NO¹⁴⁺ at a bond length of 0.5, 3dσ state: a lower bound for an excited state, by cutting at its nodes

An electron moves around two fixed nuclei on the z axis: A, of charge 8, at z = −0.25, and B, of charge 7, at z = 0.25. Its distances are a from A and b from B. In atomic units, without the constant Coulomb energy between A and B,
  H = −∇²/2 + V, with V = −8/a − 7/b.
Use the prolate spheroidal coordinates λ = 2(a + b) and μ = 2(a − b), and let p = λ² − μ², so that λ ≥ 1, −1 ≤ μ ≤ 1 and V = 4μ/p − 60λ/p. The eigenfunctions with angular momentum 0 about the axis can be taken to be a function of λ times a function of μ. E is the energy of the one with no nodes in λ and two nodes in μ, named here by its united-atom limit. Numerically, E ≈ −15.6770 (computed). The task is to prove E ≥ −15.69 without a basis set.

On functions of λ and μ, 0.125p(H + 15.69) acts as the sum of
  L = −(λ² − 1)∂²/∂λ² − 2λ∂/∂λ + 1.96125λ² − 7.5λ and
  M = −(1 − μ²)∂²/∂μ² + 2μ∂/∂μ + 0.5μ − 1.96125μ².
Let F be L's eigenvalue with no nodes, and G be M's with two nodes. If −15.69 is replaced by a higher energy, F + G falls, because p > 0, and it vanishes at E. So the claim is that F + G ≥ 0. Numerically F ≈ −5.01395 and G ≈ 5.01833, so the two lower bounds can afford to lose 0.00438 between them.

To bound an eigenvalue with n nodes, cut the range at any n points. Vanishing there is n conditions, so by the min–max principle the eigenvalue is at least the lowest of the pieces' own lowest eigenvalues, for functions that vanish at the cuts. Nothing is lost if the cuts are at the true nodes. By Barta's inequality, a piece's lowest eigenvalue is at least the infimum of w = Lφ/φ, or Mφ/φ, for any smooth φ that is positive inside it. Take φ to be exp(−S) times a factor that vanishes at the cuts, with separate coefficients in S on each piece. Each round works on one variable, and first tries moving its cuts, if any are free to move. If there are none, or that wins back too little of the loss, it adds a term instead. The terms to try are drawn at random from a short list, with some constants sized from the computed mean of λ. They are judged by the total over the pieces, since moving the cuts can share out a gain. Optimized values are only computed. The losses come from the printed numbers, as does the final percentage, which is rounded up.

λ needs no cut.
On λ ≥ 1, with φ = exp(−αλ),
  w = −α²(λ² − 1) + (2α − 7.5)λ + 1.96125λ².
The best choice is α ≈ 0.655, for which inf w ≈ −5.82.

First cut μ at the nodes of the united atom's spherical harmonic, μ = −0.58 and 0.58. With only μ in S, some piece has no bound (computed), so include μ² too.
On −1 ≤ μ ≤ −0.58, with φ = (−0.58 − μ) exp(−αμ − βμ²),
  w = 2β(1 − μ²) + (0.5 − 2α)μ − (4β + 1.96125)μ² − 2α(1 − μ²)/(−0.58 − μ) − 2μ/(−0.58 − μ) − 4βμ(1 − μ²)/(−0.58 − μ) − (1 − μ²)(α + 2βμ)².
The best choice is α ≈ 0.867 and β ≈ 0.016, for which inf w ≈ 3.97.
On −0.58 ≤ μ ≤ 0.58, with φ = (0.58 + μ)(0.58 − μ) exp(−αμ − βμ²),
  w = 2β(1 − μ²) + (0.5 − 2α)μ − (4β + 1.96125)μ² − (6μ² − 2)/((0.58 + μ)(0.58 − μ)) − 4αμ(1 − μ²)/((0.58 + μ)(0.58 − μ)) − 8βμ²(1 − μ²)/((0.58 + μ)(0.58 − μ)) − (1 − μ²)(α + 2βμ)².
The best choice is α ≈ 0.032 and β ≈ −0.061, for which inf w ≈ 5.81.
On 0.58 ≤ μ ≤ 1, with φ = (μ − 0.58) exp(−αμ − βμ²),
  w = 2β(1 − μ²) + (0.5 − 2α)μ − (4β + 1.96125)μ² + 2α(1 − μ²)/(μ − 0.58) + 2μ/(μ − 0.58) + 4βμ(1 − μ²)/(μ − 0.58) − (1 − μ²)(α + 2βμ)².
The best choice is α ≈ −0.904 and β ≈ 0.059, for which inf w ≈ 4.87.

Round 1. The bounds lose 0.81 on F and 1.0 on G, so work on G. The lowest piece is −1 ≤ μ ≤ −0.58. A piece's level rises as it shrinks, so adjust the cuts numerically, towards equal bounds. Rounded, the new cuts are at μ = −0.63756 and 0.58878, and inf w on the pieces is 5.0127, 5.0129 and 5.0128.

Round 2. The bounds lose 0.81 on F and 0.0056 on G, so work on F. The best S is about 0.66λ, for which w is −4.52, −5.40, −5.61, 5.09 and 70.54 at λ = 1.1, 1.5, 2.4, 4.7 and 9.1. Try another term in S:
  term | inf w
  λ³ | not tried, as it would send w to −∞ for large λ
  1/(3 + λ) | −5.125
  ln(3 + λ) | −5.406
Keep 1/(3 + λ), so that S = αλ + β/(3 + λ).

Round 3. The bounds lose 0.11 on F and 0.0056 on G, so work on F. The best S is about 1.33λ + 15.3/(3 + λ), for which w is −4.90, −5.11, −5.00, −4.67 and −4.99 at λ = 1.1, 1.5, 2.4, 4.7 and 9.1. Try another term in S:
  term | inf w
  1/(1 + λ) | −5.0204
  λ³ | not tried, as it would send w to −∞ for large λ
  λ² | not tried, as it would send w to −∞ for large λ
  1/λ | −5.0280
Keep 1/(1 + λ), so that S = αλ + β/(3 + λ) + γ/(1 + λ).

Round 4. The bounds lose 0.0065 on F and 0.0056 on G, so work on F. The best S is about 1.248548λ + 7.08/(3 + λ) + 2.15/(1 + λ), for which w is −5.0128, −5.0191, −5.0183, −4.6196 and 2.8750 at λ = 1.1, 1.5, 2.4, 4.7 and 9.1. Try another term in S:
  term | inf w
  ln(1 + λ) | −5.01751
  λ² | not tried, as it would send w to −∞ for large λ
  ln(3 + λ) | −5.01627
  λ³ | not tried, as it would send w to −∞ for large λ
Keep ln(3 + λ), so that S = αλ + β/(3 + λ) + γ/(1 + λ) + δ ln(3 + λ).

Round 5. The bounds lose 0.0023 on F and 0.0056 on G, so work on G. An attempt to move the cuts gains little. The piece whose bound is furthest below its own computed level is 0.58878 ≤ μ ≤ 1, where the best S is about −0.94321μ + 0.069μ², for which w is 6.9021, 5.1025, 5.0147, 5.0166 and 5.0172 at μ = 0.61, 0.7, 0.79, 0.88 and 0.97. Try another term in S:
  term | inf w on each piece
  ln(2 − μ) | 5.0195, 5.0142, 5.0200
  ln(2 + μ) | 5.0187, 5.0151, 5.0210
  μ³ | 5.0192, 5.0146, 5.0207
  1/(2 + μ) | 5.0185, 5.0152, 5.0211
  1/(2 − μ) | 5.0195, 5.0140, 5.0197
Keep 1/(2 + μ), whose unrounded total is as high as any, so that S = αμ + βμ² + γ/(2 + μ).

Round 6. The bounds lose 0.0023 on F and 0.0031 on G, so work on G. The lowest piece is −0.63756 ≤ μ ≤ 0.58878. A piece's level rises as it shrinks, so adjust the cuts numerically, towards equal bounds. Rounded, the new cuts are at μ = −0.63752 and 0.58857, and inf w on the pieces is 5.01770, 5.01780 and 5.01765.

The bounds are now about −5.01627 and 5.01765, whose sum is safely positive. So it is enough to prove F ≥ −5.017 and G ≥ 5.017. On each piece, try subsets of the terms, and keep the fewest that leave room for rounding. Round their coefficients one at a time, optimizing the rest again. With these rounded coefficients, each piece's inequality is one for a polynomial on an interval, and is proved by Bernstein subdivision:
  λ ≥ 1: φ = exp(−S) with S = 1.3962λ + 0.5/(3 + λ) + 2.6/(1 + λ) − 1.8 ln(3 + λ) gives w ≥ −5.017
  −1 ≤ μ ≤ −0.63752: φ = (−0.63752 − μ) exp(−S) with S = 1.2475μ + 0.203μ² − 0.14/(2 + μ) gives w ≥ 5.017
  −0.63752 ≤ μ ≤ 0.58857: φ = (0.58857 − μ)(0.63752 + μ) exp(−S) with S = 0.0897μ − 0.1456μ² + 0.03/(2 + μ) gives w ≥ 5.017
  0.58857 ≤ μ ≤ 1: φ = (μ − 0.58857) exp(−S) with S = 0.2μ − 0.171μ² + 6/(2 + μ) gives w ≥ 5.017
Hence F + G ≥ 0, and E ≥ −15.69, which is within 0.083% of the computed E.